Sums of squares for the fully frustrated transverse-field Ising ladder

Each cell n ∈ ℤ has two spins ½, with Pauli matrices (Xₙ, Yₙ, Zₙ) and (X′ₙ, Y′ₙ, Z′ₙ), and

H = Σₙ [−XₙXₙ₊₁ + X′ₙX′ₙ₊₁ − XₙX′ₙ − Zₙ − Z′ₙ].

Bound the ground-state energy per cell, e, by writing H as a constant plus squares.

Bounds are rounded outwards (lower ones down, upper ones up). Gaps come from the printed numbers, unless stated otherwise.

Term by term, e ≥ −5. Anticommuting terms do better: (−X₁X₂ − Z₁)² = 2 and (X′₁X′₂ − Z′₁)² = 2, which leaves −X₁X′₁, so e ≥ −√2 − √2 − 1 ≥ −3.829.

A square A†A has a nonnegative mean, and a Pauli string's lies in [−1, 1]. Write ≃ for equality once summed over translates.
A = 3 − 2Z₁ − X₁X′₁ − 2X₁X₂ has A†A = 18 − 12Z₁ − 6X₁X′₁ + 4X′₁X₂ − 12X₁X₂.
B = 3 − 2Z′₂ − X₂X′₂ + 2X′₁X′₂ has B†B = 18 − 12Z′₂ − 4X′₁X₂ − 6X₂X′₂ + 12X′₁X′₂ ≃ 18 − 12Z′₁ − 6X₁X′₁ − 4X′₁X₂ + 12X′₁X′₂.
The summand of H is then ≃ (1/12) A†A + (1/12) B†B − 3, so e ≥ −3.

A better choice:
C = 4 − 6Z₂ + iX₂Y′₂ + 6iX₁Y₂ − 3Y₁Y₂ has C†C = 98 − 36Z₁ − 48Z₂ + 12Y₂Y′₂ − 72X₁X₂ − 24Y₁Y₂ − 6Y₁Z₂Y′₂ ≃ 98 − 84Z₁ + 12Y₁Y′₁ − 72X₁X₂ − 24Y₁Y₂ − 6Y₁Z₂Y′₂.
D = 3 − 3X′₁X₂ − 4X₂X′₂ − 2iX₂Y′₂ + 4X′₁X′₂ + 2iX′₁Y′₂ has D†D = 58 − 32Z′₂ − 58X′₁X₂ − 48X₂X′₂ + 48X′₁X′₂ + 32X′₁X₂Z′₂ ≃ 58 − 32Z′₁ − 48X₁X′₁ − 58X′₁X₂ + 48X′₁X′₂ + 32X′₁X₂Z′₂.
E = 5 − 2Z₂ − 5X′₁X₂ − 10X₂X′₂ − 6iX₂Y′₂ − 2iX′₁Y′₂ − 3X₂X₃ has E†E = 203 − 20Z₂ − 120Z′₂ − 26X′₁X₂ − 100X₂X′₂ − 24Y₂Y′₂ + 60X′₂X₃ + 100X′₁X′₂ − 30X₂X₃ + 30X′₁X₃ − 40X′₁X₂Z′₂ ≃ 203 − 20Z₁ − 120Z′₁ − 100X₁X′₁ − 24Y₁Y′₁ + 34X′₁X₂ − 30X₁X₂ + 100X′₁X′₂ + 30X′₁X₃ − 40X′₁X₂Z′₂.
F = 5 − 4Z₂ + 2X′₁X₂ + iX₂Y′₂ + Y₁Y₂ − 4X₂X₃ has F†F = 63 − 40Z₂ + 20X′₁X₂ + 8Y₂Y′₂ + 10Y₁Y₂ − 40X₂X₃ − 16X′₁X₃ + 2Y₁Z₂Y′₂ ≃ 63 − 40Z₁ + 8Y₁Y′₁ + 20X′₁X₂ − 40X₁X₂ + 10Y₁Y₂ − 16X′₁X₃ + 2Y₁Z₂Y′₂.
The summand of H is then ≃ 0.0048 C†C + 0.0078 D†D + 0.00625 E†E + 0.0117 F†F − 2.92865 − 0.0038 Z₁ − 0.0004 Z′₁ − 0.0006 X₁X′₁ − 0.0012 Y₁Y′₁ + 0.0059 X′₁X₂ + 0.0011 X₁X₂ − 0.0018 Y₁Y₂ + 0.0006 X′₁X′₂ − 0.0003 X′₁X₃ + 0.0004 X′₁X₂Z′₂ + 0.0054 Y₁Z₂Y′₂, so e ≥ −2.95015, after subtracting the sizes of the leftover strings.

Matrix-product states of bond dimension χ give e ≤ −2.627 (χ = 2), −2.662 (χ = 4), −2.664 (χ = 8) and −2.665 (χ = 16 to 32). From its unrounded means, the best has ⟨C†C⟩ = 6.76, ⟨D†D⟩ = 3.4, ⟨E†E⟩ = 17.3 and ⟨F†F⟩ = 8.4. With their weights these contribute 0.032 + 0.027 + 0.108 + 0.098 = 0.265 to its excess of about 0.285 over −2.95015, and the leftover strings the rest. The best product state found has −2.5756, which puts the correlation energy at about 0.0894. Gaps to −2.665 below are fractions of that.

A semidefinite program finds the best squares built from all strings, of limited length, in a window of sites (ordered 1, 1′, 2, …), with leftover terms of H bounded by their size:

most factors | most sites spanned | window | strings | e ≥ | gap | time
1 | 1 | 4 | 13 | −3.00001 | 375% | 0.02 s
1 | 1 | 12 | 37 | −2.828 | 182% | 0.03 s
2 | 2 | 4 | 40 | −2.938 | 305% | 0.02 s
2 | 2 | 10 | 112 | −2.795 | 145% | 0.2 s
2 | 3 | 6 | 100 | −2.767 | 114% | 0.2 s
3 | 3 | 4 | 112 | −2.921 | 286% | 0.07 s
3 | 3 | 6 | 208 | −2.764 | 111% | 0.9 s
2 | 3 | 10 | 184 | −2.709 | 49% | 1 s
3 | 4 | 6 | 397 | −2.763 | 110% | 4 s

So −2.709 ≤ e ≤ −2.665. The lower bound comes from the row (2, 3, 10), by a separate certificate that is not printed. The row (2, 3, 6) falls from −2.767 to −2.774 when the squares may not use X′ₙX′ₙ₊₁ anywhere, −2.774 without XₙXₙ₊₁ and −2.774 without XₙX′ₙ. Dropping the identity, X′ₙXₙ₊₁, Xₙ, X′ₙ or Yₙ alone widens its unrounded gap by under 1%. Other strings, which it uses no more than these, were not tested.

uncertified mean | best row's optimum | trial state
XₙXₙ₊₁ | 0.558 | 0.501
X′ₙX′ₙ₊₁ | −0.558 | −0.501
XₙX′ₙ | 0.238 | 0.252
Zₙ | 0.678 | 0.706
Z′ₙ | 0.678 | 0.706
YₙY′ₙ | −0.178 | −0.194
X′ₙXₙ₊₁ | 0.000 | 0.000
YₙYₙ₊₁ | −0.251 | −0.250
X′ₙXₙ₊₂ | 0.158 | 0.133